Casimir bounds for spins 1/2 and 3/2 on a tetrahedron with a site inserted in each edge

Sites 1, 2, 3, 4 have spin s = 3/2; sites 5…10 have spin s = 1/2. H = Σ J Sᵢ·Sⱼ over 12 bonds:
J = 1 on 1–5, 1–6, 1–7, 2–5, 2–8, 2–9, 3–6, 3–8, 3–10, 4–7, 4–9, 4–10
Bound E₀, the lowest of its 16,384 energies, by splitting H into solvable pieces.

Bounds, including those in the coupled state's steps, are rounded outwards (lower ones down, upper ones up). Gaps, the slack and its shares come from the printed numbers.

If H is a sum of pieces, E₀ is at least the sum of their lowest eigenvalues. S(A) sums the spins on the sites A, so S(A)² = Σ s(s+1) + 2Σ Sᵢ·Sⱼ. Two such spins of sizes a and b, coupled to c (written a ⊗ b → c), have S(A)·S(B) = [c(c+1) − a(a+1) − b(b+1)]/2. Images are under the 24 symmetries generated by (3 4)(6 7)(8 9), (2 3)(5 6)(9 10) and (1 2)(6 8)(7 9).

Minimizing each bond, E₀ ≥ −12×(1/2)×(3/2 + 1) = −15. That would need S₅·S(1,2) = −2×1.25 = −2.5, below its minimum −2.

A star is a site with some of its neighbours. A linear program shares the couplings among stars:
  S₅·S(1,2) ≥ −(1/2)×(3 + 1) = −2; likewise S₆·S(1,3), S₇·S(1,4), S₈·S(2,3), S₉·S(2,4) and S₁₀·S(3,4)
So E₀ ≥ −6×2 = −12.

Any state's mean energy bounds E₀ from above. A collinear state with 5…10 down satisfies every bond and gives −12×0.75 = −9. In a coupled state Sᵢ acts as gᵢS(A) (projection theorem), with g = 1 at first. Joining A to B adds the energy K times the product S(A)·S(B), where K = Σ J gᵢgⱼ over the bonds between them:
  Align S(1,2) to 3: g = 1/2.
  Align S(6,8) to 1: g = 1/2.
  Align S(7,9,10) to 3/2: g = 1/3.
  S(1,2) with S₅, 3 ⊗ 1/2 → 5/2: product (8.75 − 12 − 0.75)/2 = −2, K = 2×1×(1/2) = 1, energy −2; g scales by (12 − 2)/8.75 = 8/7 and −1/7.
  S(1,2,5) with S₃, 5/2 ⊗ 3/2 → 4: product (20 − 8.75 − 3.75)/2 = 3.75, K = 0, energy 0; g scales by (8.75 + 3.75)/20 = 5/8 and 3/8.
  S(1,2,3,5) with S(6,8), 4 ⊗ 1 → 3: product (12 − 20 − 2)/2 = −5, K = 2×1×(5/14)×(1/2) + 2×1×(3/8)×(1/2) = 41/56, energy −205/56; g scales by (20 − 5)/12 = 5/4 and −1/4.
  S(1,2,3,5,6,8) with S₄, 3 ⊗ 3/2 → 9/2: product (24.75 − 12 − 3.75)/2 = 4.5, K = 0, energy 0; g scales by (12 + 4.5)/24.75 = 2/3 and 1/3.
  S(1…6,8) with S(7,9,10), 9/2 ⊗ 3/2 → 3: product (12 − 24.75 − 3.75)/2 = −8.25, K = 2×1×(25/84)×(1/3) + 1×(5/16)×(1/3) + 3×1×(1/3)×(1/3) = 641/1008, energy < −5.246.
So E₀ ≤ −2 − 205/56 − 5.246 < −10.906, with S = 3.

method | certified E₀ | relative gap to −11.655
12 bonds | ≥ −15.000 | 29%
+ 22 stars | ≥ −12.000 | 3.0%
+ mixtures of S(A)², S(B)², S(A)·S(B) (0.1 s) | ≥ −12.000 | 3.0%
SDP, ⟨O†O⟩ ≥ 0 for O linear in the spins (5 moments, <0.1 s) | ≥ −20.125 | 73%
SDP, O quadratic (52 moments, 0.1 s) | ≥ −11.716 | 0.52%
collinear | ≤ −9.000 | 23%
coupled | ≤ −10.906 | 6.4%
diagonalization (blocks ≤ 564, 0.2 s) | −11.656 to −11.655 | 0

Uncertified ⟨Sᵢ·Sⱼ⟩, averaged over images, in the ground state (coupled state in brackets): −0.97 (−0.91) on 1–5. The last split's slack, −11.655 + 12 = 0.345, divides among its pieces by how far their means in that state (from unrounded correlations) exceed their minima:
piece | mean | minimum | share with images
S₅·S(1,2) | −1.9425 | −2 | 100%

Diagonalization finds S = 3 for the ground state. It puts other total spins, led by 2, above −10.482, so at least 1.173 higher.